Temple and Schur bounds for Ni₄ as a three-armed star

All 4 sites are Ni²⁺ (s = 1). H = Σ J Sᵢ·Sⱼ over 3 bonds (model values, cm⁻¹):
J = 22 on 1–4
J = 20 on 1–2, 1–3
Bound E(S), the lowest energy of total spin S, and find the ground state's spin.

Bounds are rounded outwards (lower ones down, upper ones up), and the squared elements w and the terms of Schur's sum are rounded up. Errors and differences come from the printed numbers.

With S(…) summing spins, H is H₀ = 20 S₁·S(2,3,4) plus V = 2 S₁·S₄. If S(2,4) and S(2,3,4) have spins a and b, H₀ has Kambe's levels ε = −10 b(b+1) + 10 S(S+1) − 20. Also 2 S₁·S₄ ≥ −2×1×(1 + 1) = −4.

By Weyl, a sector's nth level is at least its nth ε − 4; ρ is this bound for n = 2. Its first Kambe state has ⟨H⟩ = η ≥ E, where each bond of V adds J × projection factors × the dot product of the groups it joins. V's squared elements w to other states follow from 6j symbols, and only nonzero ones are listed. Temple gives E ≥ η − Σw/(ρ − η) if η < ρ. The Schur complement gives E ≥ L if L < ρ and Σ w/(ε − 4 − L) ≤ η − L.

S = 2, 6 multiplets: (a, b) = (2, 3) at ε = −80, (1, 2) at −20, (2, 2) at −20, (0, 1) at 20, …
  η = −80 + 2×(1/3)×(−4) = −248/3, between −82.666667 and −82.666666, and ρ = −24.
  To (1, 2) at −20: w = 2²×7/15 < 1.8667
  To (2, 2) at −20: w = 2²×7/45 < 0.62223
  Temple: E ≥ −82.666667 − 2.48893/58.666666 ≥ −82.7091.
  Schur: L = −82.7091 works, as 1.8667/58.7091 + 0.62223/58.7091 ≤ 0.031796 + 0.010599 = 0.042395 ≤ 0.042433.

S = 1, 6 multiplets: (a, b) = (1, 2) at ε = −60, (2, 2) at −60, (0, 1) at −20, (1, 1) at −20, …
  η = −60 + 2×(1/4)×(−3) = −61.5. The lowest ε is degenerate, so Weyl's E ≥ −64 stands.

Diagonalization certifies −82.706604 ≤ E(2) ≤ −82.706603. Errors from that upper end, relative to η − E ≈ −82.666666 + 82.706603 = 0.039937, with Schur and Ritz keeping the lowest Kambe states exactly:
  Weyl: ≥ −84 (3239%)
  Temple: ≥ −82.7091 (6.3%)
  1 state: ≥ −82.7091 (6.3%), ≤ −82.666666 (100%)
  3 states: ≥ −82.706605 (<0.01%), ≤ −82.706569 (0.085%)
With the true second level, about −21.071, in place of ρ, Temple's formula would give −82.666666 − 2.48893/61.595666 ≈ −82.70707, an error of 1.2%.

For other spins Weyl gives E(0) ≥ −44 from (0, 1), E(3) ≥ −24 from (2, 3), E(4) ≥ 56 from (2, 3). So S = 2 is lowest, by between −64 + 82.706603 = 18.706603 and −61.5 + 82.706604 = 21.206604 cm⁻¹.